Is there a complete gap above band 1 of a rectangular lattice with plane group p2mm?

An atom in the infinite continuum has H = −∇² + V with

V = 0.5 cos x − 0.6 cos x cos y + 0.3 cos 2y.

The coordinates are the phases bᵢ·r of the cell's reciprocal basis, so ∇² = ∂x² + 0.75∂y², with energies in units of ħ²b₁²/2m. Reciprocal vectors G = (h, j) have integer entries, and |G|² = h² + 0.75j². Bound Δ = min E₂(k) − max E₁(k), over the whole Brillouin zone of the primitive cell.

Bounds are rounded outwards (lower ones down, upper ones up), and squared distances are rounded up. Percentages and bounds on Δ come from the printed numbers, unless marked “before rounding” or “by slope”.

Term by term V ≥ −(0.5×1 + 0.6×1 + 0.3×1) = −1.4, and subdividing the cell proves V ≥ v = −0.951. Treated as separate oscillators (uncertified), the wells give no gap above band 1, to the digits shown.

well at (in units of π) | per primitive cell | V | curvatures κ | quanta √(2κ) | lowest level
(1, 2/3) | 2 | −0.950 | 0.675, 0.800 | 1.16, 1.26 | 0.260

Symmetry and time reversal leave 1/4 of the zone, a quadrilateral with corners Γ = (0, 0), Y = (0, 1/2), X = (1/2, 0) and S = (1/2, 1/2), where |k|² ≤ 7/16. Plane waves up to a cutoff give upper bounds. On the rest H(k) ≥ d(G) = (|G| − |k|max)² − 0.951. If every d exceeds 0.6, subtracting Σ V|G⟩⟨G|V/(d − 0.6) over them (Schur) gives a lower matrix, whose levels below 0.6 are lower bounds at every k. Where a coarse search puts the edges, the two matrices give:

G² up to | waves | least d | E₁ at S | E₂ at Y
3 | 11 | (√4 − 0.661)² − 0.951 ≈ 0.8 | [−0.368, 0.001] | [−0.111, 0.131]
6.75 | 23 | (√7 − 0.661)² − 0.951 ≈ 3.0 | [−0.0390, −0.0344] | [0.11221, 0.11308]
13 | 51 | (√15.75 − 0.661)² − 0.951 ≈ 10.0 | [−0.037049, −0.037043] | [0.112702, 0.112704]

With 51 waves, the symmetry points and corners show that Δ ≤ 0.113 + 0.038 = 0.151:

k | levels for V = 0 | E₁ | E₂
Γ | 0, 3/4 (×2) | [−0.187, −0.186] | [0.467, 0.468]
Y | 3/16 (×2) | [−0.087, −0.086] | [0.112, 0.113]
X | 1/4 (×2) | [−0.115, −0.114] | [0.409, 0.410]
S | 7/16 (×4) | [−0.038, −0.037] | [0.251, 0.252]

In between, use that H(k) − |k|² is affine in k. Cut the domain into six cells and freeze the lowest state of each centre. Its energy is at least E₁ and convex in k, so the corners prove E₁ ≤ 0.016:

corners | top Ritz value there
Γ, Y, (1/4, 1/4) | −0.168, −0.028, −0.102
Γ, X, (1/4, 1/4) | −0.145, −0.035, −0.113
(1/4, 1/4), Y, (1/4, 1/2) | −0.087, −0.055, −0.043
(1/4, 1/4), (1/4, 1/2), S | −0.077, −0.044, 0.016
(1/4, 1/4), X, (1/2, 1/4) | −0.080, −0.095, −0.067
(1/4, 1/4), (1/2, 1/4), S | −0.074, −0.066, 0.012

For E₂, cut the domain afresh, and in each cell add to the lower matrix a large multiple of the projector on the centre's lowest state. That has rank one, so the least eigenvalue μ is still at most E₂. For any point c, μ − |k − c|² is concave in k, so its least value at the corners bounds the whole cell. With rounded entries this gives E₂ ≥ 0.086:

corners | μ there | c | squared distance to c | least difference
Γ, (0, 1/4), (1/4, 1/4) | 0.464, 0.256, 0.294 | (0.05, 0.25) | 0.050, 0.003, 0.040 | 0.253
Γ, X, S | 0.462, 0.371, 0.171 | (0.42, 0.42) | 0.309, 0.139, 0.012 | 0.153
(0, 1/4), (0, 3/8), (1/8, 3/8) | 0.253, 0.155, 0.167 | (0.01, 0.38) | 0.013, 0.001, 0.014 | 0.153
(0, 1/4), (1/8, 3/8), (1/4, 1/4) | 0.256, 0.165, 0.298 | (1/8, 3/8) | 0.028, 0, 0.028 | 0.165
(0, 3/8), Y, (1/8, 3/8) | 0.154, 0.098, 0.167 | Y | 0.012, 0, 0.028 | 0.098
(1/4, 1/4), Y, S | 0.270, 0.101, 0.235 | (0.12, 0.5) | 0.064, 0.015, 0.145 | 0.086

Conversely, E₁ ≥ −0.0370487 at S and E₂ ≤ 0.1127037 at Y, so Δ ≤ 0.1497524. The slack is the distance to that, as a share of its size. Now bisect the worst cell repeatedly, each half keeping its parent's bound if that is better. Here the corner values and distances aren't rounded. For comparison, the last column uses only that √(E + 0.951) has slope at most 1 in k, with at least as many cells.

cells | max E₁ ≤ | min E₂ ≥ | Δ ≥ | slack | time | Δ ≥, by slope
2 + 2 | 0.124 | 0.062 | −0.062 | 141% | 12 ms | −1.131
6 + 6 | 0.016 | 0.087 | 0.071 | 53% | 50 ms | −0.577
24 + 24 | −0.03679 | 0.11263 | 0.14942 | 0.22% | 0.2 s | −0.133
100 + 100 | −0.0370437 | 0.1127026 | 0.1497463 | 0.0041% | 0.9 s | 0.060

So 0.1497463 ≤ Δ ≤ 0.1497524, and the gap is complete. Before rounding, the cutoff's uncertainty in the two levels behind the upper bound makes up nearly all of this interval. Discarding the cells whose bounds rule them out puts the maximum within 0.011 of S and the minimum within 0.0026 of Y, up to symmetry, so the gap is indirect.

The same proof at other depths gives:

V scaled by | max E₁ | min E₂ | Δ
0.25 | [0.332, 0.333] | [0.183, 0.184] | [−0.150, −0.148]
0.5 | [0.216, 0.217] | [0.170, 0.172] | [−0.047, −0.044]
0.75 | [0.093, 0.094] | [0.147, 0.148] | [0.053, 0.055]
1 | [−0.0370487, −0.0370437] | [0.1127026, 0.1127037] | [0.1497463, 0.1497524]

The gap opens between 0.5 and 0.75 times this depth.